Octupole sum rules for the m = 1 state of planar hydrogen, and the bounds that they give

In atomic units and the continuum, H = −½∇² − 1/r in the plane, and ψ is its nodeless state with m = 1, of energy E = −2/9. The operator W = (x + iy)³ raises its angular momentum by 3. Let w be the weights of the normalized Wψ on the levels of H, continuum included, and ω their energies above E, in units of 2|E|. From the sums t_k = Σw/ωᵏ, bound P = Σwω/(ω² − ν²), this channel's part of the response at the real frequency ν = 1/3; and J = Σwω/(ω² + ν²), this channel's part of the response at the imaginary frequency iν with ν = 1/3. Bounds are rounded outwards. Widths are taken from the printed bounds; other table entries, intermediate steps and diagnostics use unrounded values.

With s = 2r/3, the reduced radial function of Wψ is g = s^(9/2) e⁻ˢ, with the moments ⟨s⁻²⟩ = 1/18, ⟨s⁻¹⟩ = 2/9, ⟨s⟩ = 5, ⟨s²⟩ = 55/2 and ⟨s³⟩ = 165. In its channel, K = (H − E)/(2|E|) acts as K sʲg = [(j + 3)sʲ⁻¹ − ½j(j + 8)sʲ⁻²]g. Its lowest levels are ω₁ = ½(1 − (1/3)²) = 4/9 and ω₂ = ½(1 − (3/11)²) = 56/121, and the continuum starts at ½. Since Kg = 3g/s, t₋₁ = 2/3 and t₋₂ = 1/2.

Inverse powers stay polynomial (Dalgarno–Lewis). Matching from the top power down gives K⁻¹g = (3/8 + s/4)g, K⁻²g = (21/64 + 7s/32 + s²/20)g and K⁻³g = (999/2560 + 333s/1280 + 57s²/800 + s³/120)g. So t₁ = 3/8 + 5/4 = 13/8, t₂ = ‖K⁻¹g‖²/‖g‖² = 9/64 + 15/16 + 55/32 = 179/64, and likewise t₃ = 2573/512, t₄ = 191167/20480 and t₅ = 14581189/819200. All sums to t₁₈ take 30 ms in exact arithmetic. They are moments in u = 1/ω, which lies between 0 and 9/4. Gauss's rule with k free nodes matches 2k moments, and Radau's, with one more node fixed, matches 2k + 1. If a function's next derivative keeps one sign, so does the error of either.

P is the integral of v/(1 − v/9) over v = u², with weights wω whose moments are t₋₁, t₁, t₃, …; these rules are its Padé approximants. The mean is t₁/t₋₁ = 39/16, and the function is convex, so P ≥ (13/8)/(1 − 13/48) = 78/35 ≈ 2.228. The variance of v is 1635/1024. All derivatives are positive, so a node at the end, 1/ω₁² = 81/16, gives an upper bound. It takes the share 0.18813 and leaves the rest at 1.8292, so P ≤ (2/3)(0.18813×11.571 + 0.81187×2.2959) ≈ 2.694.
k | last sum used | Gauss | Radau | width/P
1 | t₃ | 2.22 | 2.70 | 19%
2 | t₇ | 2.563 | 2.585 | 0.85%
3 | t₁₁ | 2.58000 | 2.58098 | 0.038%
4 | t₁₅ | 2.580804 | 2.580847 | 0.0017%
The closed-form spectrum gives P = 2.58084 to six digits (uncertified).

J is the integral of v/(1 + v/9) over v = u², with weights wω whose moments are t₋₁, t₁, t₃, …; these rules are its Padé approximants. The mean is t₁/t₋₁ = 39/16, and the function is concave, so J ≤ (13/8)/(1 + 13/48) = 78/61 ≈ 1.279. The odd derivatives are positive, so a node at v = 0 gives a lower bound, with no use of the gap. The other node is t₃/t₁ = 2573/832, so J ≥ (13/8)/(1 + 2573/7488) = 12168/10061 ≈ 1.209.
k | last sum used | Radau | Gauss | width/J
1 | t₃ | 1.209 | 1.279 | 5.7%
2 | t₇ | 1.22115 | 1.22205 | 0.074%
3 | t₁₁ | 1.221290 | 1.221303 | 0.0011%
4 | t₁₅ | 1.22129255 | 1.22129270 | 1.2×10⁻⁵%
The closed-form spectrum gives J = 1.22129 to six digits (uncertified).